A one-dimensional cluster ABCD with contact forces

The real line holds one particle A of mass 2, one particle B of mass 1, one particle C of mass 2 and one particle D of mass 1. H = Σpᵢ²/2mᵢ + Σgᵢⱼδ(xᵢ − xⱼ) over six pairs (ħ = 1), where g(AB) = −2, g(AC) = −1, g(AD) = −2, g(BC) = −1, g(BD) = −3 and g(CD) = 1. Is ABCD stable, and where is the bottom E of its spectrum?

Decimal bounds, including those on the margin of stability, are rounded outwards (lower ones down, upper ones up). Percentages come from the printed bounds.

A pair of reduced mass μ has the cusp exp(−κ|x|), with κ = −μg: κ(AB) = 2 × 2/3 = 4/3, κ(AC) = 1 × 1 = 1, κ(AD) = 2 × 2/3 = 4/3, κ(BC) = 1 × 2/3 = 2/3, κ(BD) = 3 × 1/2 = 3/2 and κ(CD) = −1 × 2/3 = −2/3. So AB is bound at −½ × 4/3 × 2 = −4/3, AC is bound at −½ × 1 × 1 = −1/2, AD is bound at −½ × 4/3 × 2 = −4/3, BC is bound at −½ × 2/3 × 1 = −1/3 and BD is bound at −½ × 3/2 × 3 = −9/4.

Hall–Post: the internal kinetic energy is the sum of the pairs' relative ones with weights (mᵢ + mⱼ)/6, and each weight divides that pair's energy. Dropping the CD repulsion leaves E ≥ −(4/3)/(1/2) − (1/2)/(2/3) − (4/3)/(1/2) − (1/3)/(1/2) − (9/4)/(1/3) = −27/2 = −13.5000.

Barta: E is at least the least Hψ/ψ of any positive ψ. The product ψ of the six cusps cancels every δ, and decays in each gap at the rate a = Σκ of the pairs spanning it. With vᵢ = −∂ᵢ ln ψ/mᵢ, the twelve orderings up to reflection have
ordering | a | v | Hψ/ψ = −Σ½mv² | probability, rounded to sum to 1
ABCD | 11/3, 9/2, 13/6 | −11/6, −5/6, 7/6, 13/6 | −89/12 | 0.0335
ABDC | 11/3, 9/2, 1 | −11/6, −5/6, 7/2, 1/2 | −121/12 | 0.0725
ACBD | 11/3, 8/3, 13/6 | −11/6, 1/2, 1/2, 13/6 | −73/12 | 0.0565
ACDB | 11/3, 8/3, 7/2 | −11/6, 1/2, −5/6, 7/2 | −121/12 | 0.0350
ADBC | 11/3, 19/6, 1 | −11/6, 1/2, 13/6, 1/2 | −73/12 | 0.1030
ADCB | 11/3, 19/6, 7/2 | −11/6, 1/2, −1/6, 7/2 | −347/36 | 0.0294
BACD | 7/2, 9/2, 13/6 | −7/2, −1/2, 7/6, 13/6 | −121/12 | 0.0350
BADC | 7/2, 9/2, 1 | −7/2, −1/2, 7/2, 1/2 | −51/4 | 0.0759
BCAD | 7/2, 19/6, 13/6 | −7/2, 1/6, 1/2, 13/6 | −35/4 | 0.0498
BDAC | 7/2, 8/3, 1 | −7/2, 5/6, 5/6, 1/2 | −89/12 | 0.1281
CABD | 1, 8/3, 13/6 | −1/2, −5/6, 1/2, 13/6 | −41/12 | 0.2070
CBAD | 1, 19/6, 13/6 | −1/2, −13/6, 1/2, 13/6 | −187/36 | 0.1743
The least value, in BADC, proves E ≥ −51/4 = −12.7500. The probabilities go as 1/Πa, and averaging with their unrounded values gives E ≤ −6.9054.

The v need not be a gradient. Squaring ∂ᵢ + mᵢvᵢ proves E ≥ −max Σ½mv² whenever the separation speeds of two neighbours, before and after their exchange, add up to at least −2g: 4 for AB, 2 for AC, 4 for AD, 2 for BC, 6 for BD and −2 for CD. The optimum rounds to this, with v reversed and negated in mirror images.
ordering | v | Σ½mv²
ABCD | −1.96, −0.57, 1.3, 1.86 | 7.42385
ABDC | −1.71, −0.27, 2.94, 0.38 | 7.42675
ACBD | −1.83, 0.24, 0.37, 2.82 | 7.45115
ACDB | −1.65, 0.5, −0.62, 2.93 | 7.45715
ADBC | −1.92, −0.41, 2.38, 0.93 | 7.46755
ADCB | −1.52, 0.56, −0.32, 3.13 | 7.46805
BACD | −3.05, −0.44, 1.22, 1.51 | 7.4733
BADC | −2.79, −0.23, 2.61, 0.32 | 7.4534
BCAD | −3.06, 0.03, 0.37, 2.29 | 7.44165
BDAC | −3.41, −0.19, 0.97, 0.82 | 7.4454
CABD | −0.92, −0.99, 0.53, 3.31 | 7.445
CBAD | −0.93, −2.02, 0.46, 2.95 | 7.46795
In BADC, for instance, BA has 2.56 + 1.44 = 4 with ABDC, AD has 2.84 + 1.16 = 4 with BDAC and DC has −2.29 + 0.29 = −2 with BACD. Hence E ≥ −7.4733.

For an upper bound, let the rate in a gap depend freely on the two groups that it separates: a = 3.6 for A–BCD, 3.2 for B–ACD, 1.4 for C–ABD, 2.7 for D–ABC, 4.2 for AB–CD, 3.2 for AC–BD and 3.5 for AD–BC.
ordering | probability, rounded to sum to 1 | v | Σ½mv² | contacts Σga
ABCD | 0.0442 | −1.8, −0.6, 0.75, 2.7 | 7.628 | −7.2 − 4.2 + 2.7 = −8.7
ABDC | 0.0852 | −1.8, −0.6, 2.8, 0.7 | 7.830 | −7.2 − 12.6 + 1.4 = −18.4
ACBD | 0.0580 | −1.8, 0.2, 0.5, 2.7 | 7.050 | −3.6 − 3.2 − 8.1 = −14.9
ACDB | 0.0489 | −1.8, 0.2, 0, 3.2 | 8.400 | −3.6 + 3.2 − 9.6 = −10
ADBC | 0.1023 | −1.8, 0.1, 2.1, 0.7 | 5.940 | −7.2 − 10.5 − 1.4 = −19.1
ADCB | 0.0447 | −1.8, 0.1, 0.15, 3.2 | 8.388 | −7.2 + 3.5 − 3.2 = −6.9
BACD | 0.0497 | −3.2, −0.5, 0.75, 2.7 | 9.578 | −6.4 − 4.2 + 2.7 = −7.9
BADC | 0.0959 | −3.2, −0.5, 2.8, 0.7 | 9.780 | −6.4 − 8.4 + 1.4 = −13.4
BCAD | 0.0597 | −3.2, −0.15, 0.4, 2.7 | 8.948 | −3.2 − 3.5 − 5.4 = −12.1
BDAC | 0.1258 | −3.2, 0, 0.9, 0.7 | 6.420 | −9.6 − 6.4 − 1.4 = −17.4
CABD | 0.1492 | −0.7, −0.9, 0.5, 2.7 | 5.070 | −1.4 − 6.4 − 8.1 = −15.9
CBAD | 0.1364 | −0.7, −2.1, 0.4, 2.7 | 6.500 | −1.4 − 7 − 5.4 = −13.8
The unrounded entries give E ≤ −7.2055, and sums of 3, 8 and 24 such functions give −7.2475, −7.2773 and −7.2885 (1.2 s).

Against E ≤ −7.2885, relative gaps are 85% for Hall–Post, 75% for Barta and 2.2% for the unrounded v, whose bound is −7.4516 (30 ms). Dropping the CD repulsion lowers that to −8.277. Uncertified, the optimum's multipliers (and the trial state) give probability 0.117 (0.138) to CABD, 0.116 (0.129) to CBAD and 0.114 (0.123) to BDAC, the trial state's three likeliest orderings, while ⟨δ⟩ is 1.93 (1.91) for AB, 1.23 (1.20) for AC, 1.83 (1.84) for AD, 1.14 (1.05) for BC, 1.87 (1.85) for BD and 0.58 (0.73) for CD.

The same bound on the fragments gives thresholds of at least −6.5652 for C + ABD, at least −2.7815 for D + ABC, −11/4 for AC + BD, at least −2.4092 for A + BCD, −5/3 for AD + BC, at least −1.5643 for B + ACD and −4/3 for AB + CD. So ABCD is stable, by at least 0.7233, or about 9.9% of |E|.